A lower bound worked in full for formylallene (C₄H₄O), (4e, 4o)

The model geometry is Cs, with these bond lengths in Å: C1–C2 1.29; C2–C3 1.31; C3–C4 1.47; C4–O 1.20; C1–H1, C1–H2 1.08; C3–H3 1.08; C4–H4 1.11. Angles: C1–C2–C3 180°, C2–C3–C4 121°, O–C4–C3 124°, H3–C3–C4 116°, H4–C4–C3 114°, H1–C1–C2 122°. Dihedrals: H1–C1–C3–C4 90°, C2–C3–C4–O 180°, H3–C3–C4–O 0°, H4–C4–C3–C2 0°. H is the Coulomb Hamiltonian of 4 electrons in the 4 natural orbitals of a ¹A′ CASSCF/cc-pVDZ solution, with 16 inner orbitals (14 a′, 2 a″) kept full.

Orbitals (Cs labels; main atomic weights):
1 (a′): σ(C3–C4); C3 2p 39%, C4 2p 32%
2 (a″): π(C4–O); O 2p 64%, C4 2p 34%
3 (a″): π*(C4–O); C4 2p 58%, O 2p 35%
4 (a′): σ*(C3–C4); C3 2p 28%, C4 2p 26%, C4 2s 21%

With E_pq = Σ_σ a†_pσ a_qσ, and leaving out the constant energy of the nuclei and inner orbitals, H = Σ h_pq E_pq + ½ Σ (pq|rs)(E_pq E_rs − δ_qr E_ps). The integrals below, rounded to whole millihartrees (mEh), define this finite model, whose lower bounds say nothing about the continuum. Those not related to them by permutation symmetry are zero.
h₁₁ = −2145, h₂₂ = −1795, h₃₃ = −1449, h₄₄ = −1156, h₁₄ = 161, h₂₃ = −28
(11|11) = 706, (22|22) = 577, (33|33) = 565, (44|44) = 731, (11|22) = 354, (11|33) = 407, (11|44) = 691, (22|33) = 550, (22|44) = 374, (33|44) = 433
(12|12) = 10, (13|13) = 21, (14|14) = 168, (23|23) = 175, (24|24) = 10, (34|34) = 22
(11|14) = −16, (11|23) = 82, (12|13) = 14, (12|24) = −9, (12|34) = −13, (13|24) = −13, (13|34) = −20, (14|22) = −77, (14|23) = −28, (14|33) = −95, (14|44) = −28, (22|23) = −112, (23|33) = −67, (23|44) = 89, (24|34) = 14

Enclose its lowest singlet energy E by a trial state and a certificate short enough to check.

Energy bounds are rounded outwards (lower ones down, upper ones up), and floors on eigenvalues and the certificate's constant are rounded down. Gaps come from the printed energies.

The determinant Φ with occupations |2200⟩ has E₀ = 2h₁₁ + 2h₂₂ + (11|11) + (22|22) + 4(11|22) − 2(12|12) = −5201. These orthogonal functions have its spin:
E₃₂²Φ/2, with coupling to Φ (23|23) = 175, lies −2h₂₂ + 2h₃₃ − (22|22) + (33|33) − 4(11|22) + 4(11|33) + 2(12|12) − 2(13|13) = 870 above it
E₄₁²Φ/2, with coupling to Φ (14|14) = 168, lies −2h₁₁ + 2h₄₄ − (11|11) + (44|44) − 4(11|22) + 4(22|44) + 2(12|12) − 2(24|24) = 2083 above it
On Φ and these, H − E₀ has the lower triangle [0; 175, 870; 168, 0, 2083]. The coefficients 1, −0.19, −0.08 give E ≤ −5201 − 48.6418/1.0425 ≤ −5247.65. Full CI, which is numerically exact, gives E ≤ −5249.762, so the correlation energy E₀ − E is 48.762 mEh.

On 4 electrons, H is a sum over pairs of K = (h + h′)/3 + v, where h and h′ act on the pair's two electrons and v is their repulsion. A singlet has on average 3 singlet and 3 triplet pairs. Each costs at least K's lowest eigenvalue for its spin (the D condition). The normalized pair 11 has 2×(−2145)/3 + 706 = −724.0, and 12 has (−2145 − 1795)/3 + 354 ± 10. Here are K's blocks, as rounded lower triangles, each with a floor on its eigenvalues that was proved by exact elimination.
Singlet 11, 14, 22, 23, 33, 44: [−724.0; 53.3, −241.3; 10.0, −12.7, −619.7; 19.8, −26.0, −171.6, −356.3; 21.0, −28.3, 175.0, −108.0, −401.0; 168.0, 36.3, 10.0, 19.8, 22.0, −39.7] ≥ −770.7
Singlet 12, 13, 24, 34: [−949.3; 86.7, −770.0; −32.3, −41.0, −599.7; −41.0, −61.3, 93.7, −413.3] ≥ −985.3
Triplet 12, 13, 24, 34: [−969.3; 58.7, −812.0; 14.3, 15.0, −619.7; 15.0, 21.3, 65.7, −457.3] ≥ −989.1
Triplet 14: at least −577.4
Triplet 23: at least −706.4
So E ≥ −3×985.3 − 3×989.1 = −5923.2, a gap of 1381% of the correlation energy.

Holes give the Q condition. The full shell has the Fock elements F₁₁ = −2145 + 706 + 2×354 − 10 + 2×407 − 21 + 2×691 − 168 = 1266, F₂₂ = −1795 + 577 + 2×354 − 10 + 2×550 − 175 + 2×374 − 10 = 1143, F₃₃ = −1449 + 565 + 2×407 − 21 + 2×550 − 175 + 2×433 − 22 = 1678, F₄₄ = −1156 + 731 + 2×691 − 168 + 2×374 − 10 + 2×433 − 22 = 2371, F₁₄ = −198 and F₂₃ = 107, and the energy tr(h + F) = −87. Its 4 holes have −F for h and the same repulsion, and form 3 singlet and 3 triplet pairs.
Singlet 11, 14, 22, 23, 33, 44: [−138.0; 70.7, −353.3; 10.0, −12.7, −185.0; 19.8, −26.0, −208.8, −215.3; 21.0, −28.3, 175.0, −145.2, −553.7; 168.0, 53.7, 10.0, 19.8, 22.0, −849.7] ≥ −892.1
Singlet 12, 13, 24, 34: [−439.0; 60.3, −553.3; −20.0, −41.0, −787.3; −41.0, −49.0, 67.3, −894.7] ≥ −930.4
Triplet 12, 13, 24, 34: [−459.0; 32.3, −595.3; 2.0, 15.0, −807.3; 15.0, 9.0, 39.3, −938.7] ≥ −950.0
Triplet 14: at least −689.4
Triplet 23: at least −565.4
So E ≥ −87 − 3×930.4 − 3×950.0 = −5728.2, a gap of 981%.

Subtracting squares first does better. Let γ_pq = ⟨E_pq⟩ and Γ_pq,rs = Σ_στ ⟨a†_pσ a†_qτ a_sτ a_rσ⟩ = Γ_qp,sr = Γ_rs,pq in a real state, so that ⟨H⟩ = Σ h_pq γ_pq + ½ Σ (pr|qs) Γ_pq,rs. ‖B‖² is ⟨B†B⟩ summed over any spin components, P†_pq = a†_p↑a†_q↓ + a†_q↑a†_p↓ (one term if p = q), and σ_pq = a†_p σ a_q with Pauli's matrices.
s₁ = ‖P†₂₂ − 0.6P†₂₃ + 0.19P†₃₃‖² = 1.7561 − 1.36γ₂₂ − 0.3961γ₃₃ + 1.428γ₂₃ + 0.5Γ₂₂,₂₂ + 0.36Γ₂₃,₂₃ + 0.36Γ₂₃,₃₂ + 0.01805Γ₃₃,₃₃ − 1.2Γ₂₂,₂₃ + 0.19Γ₂₂,₃₃ − 0.228Γ₂₃,₃₃
s₂ = ‖P†₂₂ + 0.2P†₃₃ − 0.06P†₁₁ + 0.01P†₄₄‖² = 1.0437 − 0.0036γ₁₁ − γ₂₂ − 0.04γ₃₃ − 0.0001γ₄₄ + 0.0018Γ₁₁,₁₁ + 0.5Γ₂₂,₂₂ + 0.02Γ₃₃,₃₃ + 0.00005Γ₄₄,₄₄ − 0.06Γ₁₁,₂₂ − 0.012Γ₁₁,₃₃ − 0.0006Γ₁₁,₄₄ + 0.2Γ₂₂,₃₃ + 0.01Γ₂₂,₄₄ + 0.002Γ₃₃,₄₄
s₃ = ‖P†₁₄ + 0.35P†₁₁‖² = 2.1225 − 1.1225γ₁₁ − γ₄₄ − 0.7γ₁₄ + 0.06125Γ₁₁,₁₁ + Γ₁₄,₁₄ + Γ₁₄,₄₁ + 0.7Γ₁₁,₁₄
s₄ = ‖P†₁₁ + 0.09P†₄₄ + 0.05P†₂₂ + 0.04P†₃₃‖² = 1.0122 − γ₁₁ − 0.0025γ₂₂ − 0.0016γ₃₃ − 0.0081γ₄₄ + 0.5Γ₁₁,₁₁ + 0.00125Γ₂₂,₂₂ + 0.0008Γ₃₃,₃₃ + 0.00405Γ₄₄,₄₄ + 0.05Γ₁₁,₂₂ + 0.04Γ₁₁,₃₃ + 0.09Γ₁₁,₄₄ + 0.002Γ₂₂,₃₃ + 0.0045Γ₂₂,₄₄ + 0.0036Γ₃₃,₄₄
s₅ = ‖σ₁₄ − 0.09σ₄₁ + 0.03σ₃₂‖² = 0.0243γ₁₁ + 0.0027γ₂₂ + 3γ₄₄ − 2.0162Γ₁₄,₁₄ − 1.0081Γ₁₄,₄₁ − 0.0018Γ₂₃,₂₃ − 0.0009Γ₂₃,₃₂ + 0.54Γ₁₁,₄₄ − 0.12Γ₁₂,₃₄ − 0.06Γ₁₂,₄₃ + 0.0108Γ₁₃,₂₄ + 0.0054Γ₁₃,₄₂
s₆ = ‖E₁₄ − 0.22E₂₃ + 0.1E₄₁ − 0.09E₃₂‖² = 0.01γ₁₁ + 0.0081γ₂₂ + 0.0484γ₃₃ + γ₄₄ + 1.01Γ₁₄,₄₁ + 0.0565Γ₂₃,₃₂ + 0.2Γ₁₁,₄₄ − 0.224Γ₁₂,₄₃ − 0.458Γ₁₃,₄₂ + 0.0396Γ₂₂,₃₃
s₇ = ‖σ₁₁ − 0.33σ₂₃ + 0.07σ₃₂‖² = 3γ₁₁ + 0.0147γ₂₂ + 0.3267γ₃₃ − 3Γ₁₁,₁₁ − 0.2276Γ₂₃,₂₃ − 0.1138Γ₂₃,₃₂ + 0.52Γ₁₂,₁₃ + 1.04Γ₁₂,₃₁ + 0.1386Γ₂₂,₃₃
s₈ = ‖σ₂₂ + 0.42σ₁₄‖² = 3γ₂₂ + 0.5292γ₄₄ − 0.3528Γ₁₄,₁₄ − 0.1764Γ₁₄,₄₁ − 3Γ₂₂,₂₂ − 1.68Γ₁₂,₂₄ − 0.84Γ₁₂,₄₂
s₉ = ‖P†₂₃ + 0.39P†₁₁‖² = 2.1521 − 0.1521γ₁₁ − γ₂₂ − γ₃₃ + 0.07605Γ₁₁,₁₁ + Γ₂₃,₂₃ + Γ₂₃,₃₂ + 0.78Γ₁₁,₂₃
s₁₀ = ‖E₂₃ + 0.23E₁₄ + 0.19E₃₂ − 0.02E₄₁‖² = 0.0004γ₁₁ + 0.0361γ₂₂ + γ₃₃ + 0.0529γ₄₄ + 0.0533Γ₁₄,₄₁ + 1.0361Γ₂₃,₃₂ − 0.0092Γ₁₁,₄₄ + 0.0474Γ₁₂,₄₃ + 0.4524Γ₁₃,₄₂ + 0.38Γ₂₂,₃₃

In ⟨H⟩ − 273s₁ − 130s₂ − 156.2s₃ − 309s₄ − 158.5s₅ − 201s₆ − 24s₇ − 8.7s₈ − 43.1s₉ − 76s₁₀, these coefficients change:
constant: −1.7561×273 − 1.0437×130 − 2.1225×156.2 − 1.0122×309 − 2.1521×43.1 ≥ −1352.16
γ₁₁: −2145 + 0.0036×130 + 1.1225×156.2 + 309 − 0.0243×158.5 − 0.01×201 − 3×24 + 0.1521×43.1 − 0.0004×76 ≈ −1731.53
γ₂₂: −1795 + 1.36×273 + 130 + 0.0025×309 − 0.0027×158.5 − 0.0081×201 − 0.0147×24 − 3×8.7 + 43.1 − 0.0361×76 ≈ −1281.1
γ₃₃: −1449 + 0.3961×273 + 0.04×130 + 0.0016×309 − 0.0484×201 − 0.3267×24 + 43.1 − 76 ≈ −1385.64
γ₄₄: −1156 + 0.0001×130 + 156.2 + 0.0081×309 − 3×158.5 − 201 − 0.5292×8.7 − 0.0529×76 ≈ −1682.41
γ₁₄: 322 + 0.7×156.2 = 431.34
γ₂₃: −56 − 1.428×273 ≈ −445.84
Γ₁₁,₁₁: 353 − 0.0018×130 − 0.06125×156.2 − 0.5×309 + 3×24 − 0.07605×43.1 ≈ 257.42
Γ₁₄,₁₄: 691 − 156.2 + 2.0162×158.5 + 0.3528×8.7 ≈ 857.44
Γ₁₄,₄₁: 168 − 156.2 + 1.0081×158.5 − 1.01×201 + 0.1764×8.7 − 0.0533×76 ≈ −33.94
Γ₂₂,₂₂: 288.5 − 0.5×273 − 0.5×130 − 0.00125×309 + 3×8.7 ≈ 112.71
Γ₂₃,₂₃: 550 − 0.36×273 + 0.0018×158.5 + 0.2276×24 − 43.1 ≈ 414.37
Γ₂₃,₃₂: 175 − 0.36×273 + 0.0009×158.5 − 0.0565×201 + 0.1138×24 − 43.1 − 1.0361×76 ≈ −53.61
Γ₃₃,₃₃: 282.5 − 0.01805×273 − 0.02×130 − 0.0008×309 ≈ 274.73
Γ₄₄,₄₄: 365.5 − 0.00005×130 − 0.00405×309 ≈ 364.24
Γ₁₁,₁₄: −32 − 0.7×156.2 = −141.34
Γ₁₁,₂₂: 10 + 0.06×130 − 0.05×309 = 2.35
Γ₁₁,₂₃: 28 − 0.78×43.1 ≈ −5.62
Γ₁₁,₃₃: 21 + 0.012×130 − 0.04×309 = 10.2
Γ₁₁,₄₄: 168 + 0.0006×130 − 0.09×309 − 0.54×158.5 − 0.2×201 + 0.0092×76 ≈ 15.18
Γ₁₂,₁₃: 164 − 0.52×24 = 151.52
Γ₁₂,₂₄: −18 + 1.68×8.7 ≈ −3.38
Γ₁₂,₃₁: 28 − 1.04×24 = 3.04
Γ₁₂,₃₄: −26 + 0.12×158.5 = −6.98
Γ₁₂,₄₂: −154 + 0.84×8.7 ≈ −146.69
Γ₁₂,₄₃: −56 + 0.06×158.5 + 0.224×201 − 0.0474×76 ≈ −5.07
Γ₁₃,₂₄: −26 − 0.0108×158.5 ≈ −27.71
Γ₁₃,₄₂: −56 − 0.0054×158.5 + 0.458×201 − 0.4524×76 ≈ 0.82
Γ₂₂,₂₃: −224 + 1.2×273 = 103.6
Γ₂₂,₃₃: 175 − 0.19×273 − 0.2×130 − 0.002×309 − 0.0396×201 − 0.1386×24 − 0.38×76 ≈ 56.35
Γ₂₂,₄₄: 10 − 0.01×130 − 0.0045×309 ≈ 7.31
Γ₂₃,₃₃: −134 + 0.228×273 ≈ −71.76
Γ₃₃,₄₄: 22 − 0.002×130 − 0.0036×309 ≈ 20.63
Sharing each, unrounded, among its equal moments gives new integrals, and a new K.
Singlet 11, 14, 22, 23, 33, 44: [−639.51; 1.73, −314.49; 2.35, −12.73, −628.64; −3.97, −26.00, −31.83, −528.15; 10.20, −28.28, 56.35, −155.83, −374.31; 15.18, 62.07, 7.31, 19.80, 20.63, −393.12] ≥ −640.81
Singlet 12, 13, 24, 34: [−640.21; 2.97, −611.06; −3.15, −13.45, −603.84; −6.02, −43.11, 28.69, −567.68] ≥ −640.80
Triplet 12, 13, 24, 34: [−660.21; −0.07, −653.06; −0.24, −14.27, −623.84; −0.96, 3.11, 0.69, −611.68] ≥ −660.24
Triplet 14: at least −246.61
Triplet 23: at least −420.94
So E ≥ −1352.16 − 3×640.81 − 3×660.24 = −5255.31, a gap of 11%, and with the short trial state −5255.31 ≤ E ≤ −5247.65.

What each square buys, with the weights optimized afresh each time:
square | E ≥ with those up to it | E ≥ with all but it
s₁ | −5480 | −5440.4
s₂ | −5355.0 | −5287.8
s₃ | −5341.2 | −5283.0
s₄ | −5295.3 | −5322.7
s₅ | −5285.6 | −5267.4
s₆ | −5278.1 | −5273.5
s₇ | −5271.8 | −5276.4
s₈ | −5263.9 | −5259.8
s₉ | −5260.4 | −5261.8
s₁₀ | −5255.2 | −5260.4

A semidefinite program over all squares of aa, a†a† and a†a (DQG) certifies −5251.130 (a gap of 2.8%, in 0.02 s). Adding T1 and T2′, the sums of two squares of cubic operators whose three-electron terms cancel, gives −5249.763 (within 0.002 mEh).